A one-particle bond with moving nuclei: masses 100, 100 and 1 and charges 1, 1 and −1

In the 3D continuum (ħ = 1), three particles with masses 100, 100 and 1 and charges 1, 1 and −1 have
H = p₁²/200 + p₂²/200 + p₃²/2 + 1/r₁₂ − 1/r₁₃ − 1/r₂₃.
E is the bottom of the spectrum at zero total momentum, with no exchange symmetry imposed.

Final and intermediate bounds are rounded outwards (lower ones down, upper ones up) unless uncertified, with their coefficients and those of P rounded in the safe direction. Gaps come from the printed bounds.

1. Trial states. Any state's mean energy bounds E from above. With R = r₁₂, take ψ² = Rⁿ exp(−r₁₃ − r₂₃ − (b − 1)R). Integrating out particle 3 leaves R the weight (3 + 3R + R²)Rⁿ⁺²e^(−bR), and a factor 1/r₁₃ replaces the bracket by 3 + 3R. Below, the integrals are in units of n!/bⁿ⁺¹. By parts, ψ = e^(−F) has ⟨pᵢ²⟩ = ⟨∇ᵢ²F⟩/2. With ⟨1/r₂₃⟩ = ⟨1/r₁₃⟩, that gives ⟨p₃²⟩ = ⟨1/r₁₃⟩ and ⟨p₁²⟩ = ⟨p₂²⟩ = ⟨2/r₁₃ + 2(b − 1)/R − n/R²⟩/4. The kinetic energy is T = 0.505⟨1/r₁₃⟩ + (2(b − 1)⟨1/R⟩ − n⟨1/R²⟩)/400, and the net attraction is V = 2⟨1/r₁₃⟩ − ⟨1/R⟩. The best dilation gives −V²/(4T). A scan up to n = 24 suggests the last of these:
n = 0, b = 1.1: the norm is 6/1.1² + 18/1.1³ + 24/1.1⁴ ≈ 34.87467, and ⟨1/r₁₃⟩ ≈ (6/1.1² + 18/1.1³)/34.87467 ≈ 0.529965 and ⟨1/R⟩ ≈ (3/1.1 + 6/1.1² + 6/1.1³)/34.87467 ≈ 0.349647.
So T ≤ 0.26781, V ≥ 0.71028 and E ≤ −0.71028²/(4·0.26781) ≤ −0.4709.
n = 6, b = 3.5: the norm is 168/3.5² + 1512/3.5³ + 5040/3.5⁴ ≈ 82.56560, and ⟨1/r₁₃⟩ ≈ (168/3.5² + 1512/3.5³)/82.56560 ≈ 0.593220, ⟨1/R⟩ ≈ (21/3.5 + 168/3.5² + 504/3.5³)/82.56560 ≈ 0.381144 and ⟨1/R²⟩ ≈ (3 + 21/3.5 + 56/3.5²)/82.56560 ≈ 0.164371.
So T ≤ 0.30188, V ≥ 0.80529 and E ≤ −0.80529²/(4·0.30188) ≤ −0.5370.
n = 19, b = 8.4: the norm is 1260/8.4² + 27720/8.4³ + 212520/8.4⁴ ≈ 107.3116, and ⟨1/r₁₃⟩ ≈ (1260/8.4² + 27720/8.4³)/107.3116 ≈ 0.602226, ⟨1/R⟩ ≈ (60/8.4 + 1260/8.4² + 9240/8.4³)/107.3116 ≈ 0.378240 and ⟨1/R²⟩ ≈ (3 + 60/8.4 + 420/8.4²)/107.3116 ≈ 0.149986.
So T ≤ 0.31100, V ≥ 0.82621 and E ≤ −0.82621²/(4·0.31100) ≤ −0.5487.

2. Fixed nuclei, from below. Dropping p₁² and p₂² can only lower E (Brattsev and Epstein). With r₁ and r₂ for r₁₃ and r₂₃, E is at least the least value of ε + 1/R, where ε is the lowest level of h = −∇²/2 − 1/r₁ − 1/r₂ with centres R apart. Put ξ = (r₁ + r₂)/R, η = (r₂ − r₁)/R, x = η² and ψ = (ξ + c)^σ·e^(−pξ)P(x), with σ = 2R/(2p) − 1. Then hψ/ψ + 2p²/R² = (GP/P − f)/(2r₁r₂), where y = 1/(ξ + c),
f = σ[2pc + σ + 1 − 2(p(c² − 1) + cσ)y + (σ − 1)(c² − 1)y²] and GP = (1 − x)(p²P − 2P′ − 4xP″) + 4xP′.
By Barta's inequality, P > 0 and GP ≥ P·max f prove that h is at least −2p²/R². P comes from the power series, and a polynomial is nonnegative on [0, 1] if its coefficients' running sums are.
R = 1.7, p = 1.31: σ = 3.4/2.62 − 1 ≈ 0.29771, and c = 0.9 gives f ≤ 1.089 − 0.011y + 0.040y² ≤ 1.095 for 0 < y ≤ 1/1.9. P = 1 + 0.3105x + 0.0283x² has GP − 1.095P = 0.0001 + 0.00015155x + 0.05072808x² − 0.04856563x³ ≥ 0. So R²ε ≥ −3.4322.
R = 3.2, p = 2.14: σ = 6.4/4.28 − 1 ≈ 0.49533, and c = 0.9 gives f ≤ 2.649 − 0.038y + 0.048y² ≤ 2.649 for 0 < y ≤ 1/1.9. P = 1 + 0.965x + 0.256x² has GP − 2.649P = 0.0006 + 0.001429x + 1.1949196x² − 1.1723776x³ ≥ 0. So R²ε ≥ −9.1592.
R = 8.5, p = 4.78: σ = 17/9.56 − 1 ≈ 0.77824, and c = 0.9 gives f ≤ 8.080 + 0.324y + 0.033y² ≤ 8.260 for 0 < y ≤ 1/1.9. P = 1 + 7.29x + 10.6x² + 6.67x³ + 2.41x⁴ has GP − 8.260P = 0.0084 + 0.041036x − 0.027796x² + 0.291588x³ + 56.279216x⁴ − 55.064644x⁵ ≥ 0. So R²ε ≥ −45.6968.

3. Between those distances. R²ε is concave, since in units of R the operator R²h is linear in R. So it lies above its chords, and for U = ε + 1/R:
R ≤ 0.73: the united atom gives R²ε ≥ −2R², and U ≥ −0.631.
0.73 to 1.7: R²ε ≥ 0.715 − 2.440R, so U ≥ 0.715/R² − 1.44/R ≥ −0.726, with the minimum at R ≈ 0.993.
1.7 to 3.2: R²ε ≥ 3.058 − 3.818R, so U ≥ 3.058/R² − 2.818/R ≥ −0.650, with the minimum at R ≈ 2.17.
3.2 to 8.5: R²ε ≥ 12.901 − 6.894R, so U ≥ 12.901/R² − 5.894/R ≥ −0.674, with the minimum at R ≈ 4.38.
R ≥ 8.5: ε rises with R (Lieb and Simon), so U ≥ −45.6968/8.5² ≥ −0.633.
So E ≥ −0.726.

Result: −0.726 ≤ E ≤ −0.5487. The gap is 32.3% of the trial state's total binding, 0.5487. The continuum starts with the atom of particles 1 and 3, at −(100/101)·1²/2 = −50/101. So the system is bound by at least 0.0536, which the state with n = 0 fails to prove. The exact fixed-nucleus curve, which guided each R and p, would give −0.603 as the lower bound (uncertified).

Second case. Three particles with masses 100, 100 and 1 and charges 1.1, 1.1 and −1 have
H = p₁²/200 + p₂²/200 + p₃²/2 + 1.21/r₁₂ − 1.1/r₁₃ − 1.1/r₂₃.

1. Trial states. The kinetic energy is T = 0.505⟨1/r₁₃⟩ + (2(b − 1)⟨1/R⟩ − n⟨1/R²⟩)/400, and the net attraction is V = 2.2⟨1/r₁₃⟩ − 1.21⟨1/R⟩. The best dilation gives −V²/(4T). A scan up to n = 24 suggests the last of these:
n = 0, b = 1.04: the norm is 6/1.04² + 18/1.04³ + 24/1.04⁴ ≈ 42.0646, and ⟨1/r₁₃⟩ ≈ (6/1.04² + 18/1.04³)/42.0646 ≈ 0.51229 and ⟨1/R⟩ ≈ (3/1.04 + 6/1.04² + 6/1.04³)/42.0646 ≈ 0.32726.
So T ≤ 0.25878, V ≥ 0.73105 and E ≤ −0.73105²/(4·0.25878) ≤ −0.5163.
n = 6, b = 3.3: the norm is 168/3.3² + 1512/3.3³ + 5040/3.3⁴ ≈ 99.99924, and ⟨1/r₁₃⟩ ≈ (168/3.3² + 1512/3.3³)/99.99924 ≈ 0.575011, ⟨1/R⟩ ≈ (21/3.3 + 168/3.3² + 504/3.3³)/99.99924 ≈ 0.358154 and ⟨1/R²⟩ ≈ (3 + 21/3.3 + 56/3.3²)/99.99924 ≈ 0.145061.
So T ≤ 0.29233, V ≥ 0.83165 and E ≤ −0.83165²/(4·0.29233) ≤ −0.5914.
n = 20, b = 8: the norm is 1386/8² + 31878/8³ + 255024/8⁴ ≈ 146.17969, and ⟨1/r₁₃⟩ ≈ (1386/8² + 31878/8³)/146.17969 ≈ 0.574074, ⟨1/R⟩ ≈ (63/8 + 1386/8² + 10626/8³)/146.17969 ≈ 0.343996 and ⟨1/R²⟩ ≈ (3 + 63/8 + 462/8²)/146.17969 ≈ 0.123777.
So T ≤ 0.29576, V ≥ 0.84672 and E ≤ −0.84672²/(4·0.29576) ≤ −0.6060.

2. Fixed nuclei, from below. With r₁ and r₂ for r₁₃ and r₂₃, in units of length 10/11, E is at least 1.21 times the least value of ε + 1.1/R, where ε is the lowest level of h = −∇²/2 − 1/r₁ − 1/r₂ with centres R apart.
R = 1.5, p = 1.19: σ = 3/2.38 − 1 ≈ 0.26050, and c = 0.9 gives f ≤ 0.887 − 0.004y + 0.037y² ≤ 0.896 for 0 < y ≤ 1/1.9. P = 1 + 0.26x + 0.02x² has GP − 0.896P = 0.0001 + 0.039126x + 0.042216x² − 0.028322x³ ≥ 0. So R²ε ≥ −2.8322.
R = 3.8, p = 2.43: σ = 7.6/4.86 − 1 ≈ 0.56379, and c = 0.895 gives f ≤ 3.334 − 0.023y + 0.049y² ≤ 3.336 for 0 < y ≤ 1/1.895. P = 1 + 1.284x + 0.424x² + 0.066x³ has GP − 3.336P = 0.0009 + 0.0095676x + 0.007322x² + 0.4378698x³ − 0.3897234x⁴ ≥ 0. So R²ε ≥ −11.8098.
R = 8.5, p = 4.78: σ = 17/9.56 − 1 ≈ 0.77824, and c = 0.9 gives f ≤ 8.080 + 0.324y + 0.033y² ≤ 8.260 for 0 < y ≤ 1/1.9. P = 1 + 7.29x + 10.6x² + 6.67x³ + 2.41x⁴ has GP − 8.260P = 0.0084 + 0.041036x − 0.027796x² + 0.291588x³ + 56.279216x⁴ − 55.064644x⁵ ≥ 0. So R²ε ≥ −45.6968.

3. Between those distances. R²ε is concave, since in units of R the operator R²h is linear in R. So it lies above its chords, and for U = ε + 1.1/R:
R ≤ 0.77: the united atom gives R²ε ≥ −2R², and U ≥ −0.572.
0.77 to 1.5: R²ε ≥ 0.551 − 2.256R, so U ≥ 0.551/R² − 1.156/R ≥ −0.607, with the minimum at R ≈ 0.953.
1.5 to 3.8: R²ε ≥ 3.023 − 3.904R, so U ≥ 3.023/R² − 2.804/R ≥ −0.651, with the minimum at R ≈ 2.16.
3.8 to 8.5: R²ε ≥ 15.588 − 7.21R, so U ≥ 15.588/R² − 6.11/R ≥ −0.599, with the minimum at R ≈ 5.10.
R ≥ 8.5: ε rises with R (Lieb and Simon), so U ≥ −45.6968/8.5² ≥ −0.633.
So E ≥ −1.21·0.651 ≥ −0.7878.

Result: −0.7878 ≤ E ≤ −0.6060. The gap is 30.0% of the trial state's total binding, 0.6060. The continuum starts with the atom of particles 1 and 3, at −(100/101)·1.1²/2 = −121/202. So the system is bound by at least 0.00699, which the states with n = 0 and n = 6 fail to prove. The exact fixed-nucleus curve would give −0.672 as the lower bound (uncertified).